A renormalized lower bound for a spin-½ chain with XXZ, ZXX and XX terms

Each site n ∈ ℤ has a spin ½, with Pauli matrices Xₙ, Yₙ, Zₙ, and

H = Σₙ [−XₙXₙ₊₁Zₙ₊₂ − ZₙXₙ₊₁Xₙ₊₂ + 0.5 XₙXₙ₊₁].

Bound the ground-state energy per site, e, by consistent marginals that a matrix-product tensor compresses.

Bounds are rounded outwards (lower ones down, upper ones up). Gaps come from the printed numbers.

Turning every second spin by π about z makes the summand XₙXₙ₊₁Zₙ₊₂ + ZₙXₙ₊₁Xₙ₊₂ − 0.5 XₙXₙ₊₁, and all below is in that frame. Take the matrix-product state with A(↑) = [[−5, 3], [−3, −4]] and A(↓) = [[9, 2], [−2, 2]]. On the entries 11, 12, 22 of a symmetric M, its transfer map M → ΣAMAᵀ is [[106, 6, 13], [−3, 25, −8], [13, 16, 20]], with leading eigenvalue 107.51. Contracting with the left and right fixed points [[0.878, 0.044], [0.044, 0.122]] and [[0.878, −0.044], [−0.044, 0.122]] (shown rounded) gives ⟨XₙXₙ₊₁Zₙ₊₂⟩ = −0.43905, ⟨ZₙXₙ₊₁Xₙ₊₂⟩ = −0.43905 and ⟨XₙXₙ₊₁⟩ = 0.66361, so e ≤ −1.2099. Bond dimension χ = 48 gives e ≤ −1.2487. The best product state found has −1.1250, which puts the correlation energy at about 0.1237. Gaps to −1.2487, in brackets below, are fractions of that.

Minimizing the energy over density matrices of a window whose left and right marginals agree gives e ≥ −2.036 on 3 sites (636%), −1.50001 on 4 (203%), −1.289 on 5 (33%), −1.284 on 6 (29%), −1.265 on 7 (13%) and −1.2510 on 8 (1.9%), the last in 17 s.

Beyond six sites, keep only ω = (1⊗W⊗1)ρ(1⊗W⊗1)ᵀ, of side 4χ², where W sends the inner spins to the product of their matrices: ↑↑ → [[16, −27], [27, 7]], ↑↓ → [[−51, −4], [−19, −14]], ↓↑ → [[−51, 19], [4, −14]], ↓↓ → [[77, 22], [−22, 0]], and so on. If R and L multiply in one more spin's matrix on the right and on the left, the next length's ω′ ⪰ 0 has tr_right ω′ = (1⊗R)ω(1⊗R)ᵀ and tr_left ω′ = (L⊗1)ω(L⊗1)ᵀ. The state is also averaged over the rotation by π about z, which the six-site ρ must respect. The true state meets all these conditions whatever the tensor, so each entry below is a lower bound on e. A column ends when it stalls, closes the gap or grows costly.

sites | side of ρ | the tensor above | a χ = 3 tensor with energy −1.2471 | a χ = 4 tensor with energy −1.2477
8 | 256 | −1.271 (18%), 0.2 s | −1.2552 (5.3%), 0.6 s | −1.2528 (3.3%), 4 s
12 | 4096 | −1.271 (18%), 0.4 s | −1.2541 (4.4%), 2 s | −1.2514 (2.2%), 16 s
16 | 65536 | not run | −1.2541 (4.4%), 3 s | −1.2513 (2.1%), 25 s
24 | 2²⁴ | not run | not run | −1.2513 (2.1%), 58 s

With χ = 2, 3 or 4, compression by these tensors does no better than eight full sites. A random χ = 2 tensor gives −1.283 (28%) on 12 sites. Altogether −1.2510 ≤ e ≤ −1.2487. The lower bound comes from the uncompressed window of eight sites, and the upper from the state with χ = 48, by separate certificates that are not printed.

uncertified mean, in the turned frame | optimum on 24 sites, χ = 4 | a trial state of large χ
XₙXₙ₊₁Zₙ₊₂ | −0.4745 | −0.4690
ZₙXₙ₊₁Xₙ₊₂ | −0.4745 | −0.4690
XₙXₙ₊₁ | 0.6045 | 0.6216